O(2) quantum rotors on the honeycomb lattice with second neighbours

Each site of the infinite honeycomb lattice with second neighbours (short bonds to first and long bonds to second neighbours) has a unit vector n with 2 components, whose squared angular momentum L² has levels l². A site has 3 short bonds and 6 long bonds.
H = ½ Σ L_i² − (3/2) Σ_short n_i·n_j − (3/8) Σ_long n_i·n_j.
Bound the ground-state energy per site, e.

Bounds are rounded outwards (lower ones down, upper ones up). Gaps come from the printed bounds.

Write the coupling as −(27/8)n·γn, where the matrix γ has 2/9 on short bonds and 1/18 on long bonds. Then −1 ≤ γ ≤ 1, and dropping L² gives e ≥ −27/8. Next give each bond the share |γ_ij| of its ends' kinetic energy. Its ground state is rotation invariant, and there it is |γ_ij| times the pendulum L² − (27/4) cos θ, with cos θ = n_i·n_j, which is tridiagonal on the zonal harmonics C_l, since cos θ C_l = ½(C_(l+1) + C_|l−1|). Its off-diagonal entries are negative, so putting any positive numbers in place of the C_l bounds it by the least ratio of a row's value to its C_l. Successive ratios C_l/C_(l−1) = 0.737, 0.416, 0.254, 0.192, 1, 1, … give at least −4.986. The shares add up to ½ per site, so e ≥ −2.493.

Completing a square gives L_i² ≥ div F_i − F_i² for any tangent field F_i. For a matrix B = b(γ), let F_i be the part of (Bn)_i tangent to the sphere, and s = n_i·(Bn)_i. Then L_i² ≥ B_ii − s + s² − (Bn)_i², and s² − s ≥ −1/4. What is left of H is a quadratic form in unit vectors, which its extreme eigenvalue bounds, so
e ≥ ½ tr b − 1/8 − ½ max(b² + (27/4)γ),
with the trace taken per site and the maximum over −1 ≤ γ ≤ 1. Closed walks, with steps u = 2/9 and v = 1/18, give tr γ² = 3u² + 6v² = 1/6, tr γ³ = 18u²v + 12v³ = 25/486, tr γ⁴ = 15u⁴ + 180u²v² + 90v⁴ ≈ 0.0649, tr γ⁵ = 240u⁴v + 1260u²v³ + 360v⁵ ≈ 0.0434 and tr γ⁶ = 93u⁶ + 3240u⁴v² + 9450u²v⁴ + 2040v⁶ ≈ 0.0401, while tr γ = 0.
b = 1.97 − 1.71γ has tr b = 1.97 and b² + (27/4)γ = 3.8809 + 0.0126γ + 2.9241γ² ≤ 6.818, so e ≥ −2.549.
b = 2.58 − 1.52γ − 0.98γ² has tr b ≈ 2.41667 and b² + (27/4)γ = 6.6564 − 1.0932γ − 2.7464γ² + 2.9792γ³ + 0.9604γ⁴ ≤ 6.757, so e ≥ −2.296.
b = 2.6 − 1.33γ − 0.72γ² − 0.45γ³ has tr b ≈ 2.45685 and b² + (27/4)γ = 6.76 − 0.166γ − 1.9751γ² − 0.4248γ³ + 1.7154γ⁴ + 0.648γ⁵ + 0.2025γ⁶ ≤ 6.764, so e ≥ −2.279.
The spherical model's b = √(6.75 − (27/4)γ) has tr b ≥ 2.5164 by Gauss quadrature, so e ≥ −2.242, which is the spin-wave energy less 1/8.

From above, independent rotors with |ψ|² = exp(κ cos θ) have ⟨cos θ⟩ = m(κ) = I₁(κ)/I₀(κ) and energy (1/8)κm − (27/8)m². At κ = 5.2, m = 0.8978 and e ≤ −2.136.

The table collects the lower bounds, by the degree of b. Gaps to −2.136 are relative to the best trial state's zero-point energy, −2.136 + 27/8 = 1.239.
method | e ≥ | gap | seconds
single bonds | −2.493 | 29% | –
degree 1 | −2.549 | 33% | 0.004
degree 2 | −2.296 | 13% | 0.006
degree 3 | −2.279 | 12% | 0.005
degree 5 | −2.251 | 9.3% | 0.009
degree 8 | −2.244 | 8.7% | 0.04
square root | −2.242 | 8.6% | 0.1
So −2.242 ≤ e ≤ −2.136. Second-order perturbation theory gives −(3/2 × 9/4 + 3 × 9/64)/2 ≈ −1.898, above a trial state. Spin waves give −27/8 + 1/2 × 2.516 ≈ −2.12, above a trial state.

With the coupling scaled, and the better lower bound's gap relative to the size of the upper bound:
factor | e ≥ (bonds) | e ≥ (square root) | e ≤ | state | gap
1/8 | −0.144 | −0.103 | −0.038 | product | 171%
1/4 | −0.422 | −0.340 | −0.255 | product | 33%
1/2 | −1.073 | −0.923 | −0.828 | product | 11%
2 | −5.488 | −5.096 | −4.974 | product | 2.5%
4 | −11.705 | −11.109 | −10.962 | product | 1.3%
16 | −50.394 | −49.093 | −48.866 | product | 0.46%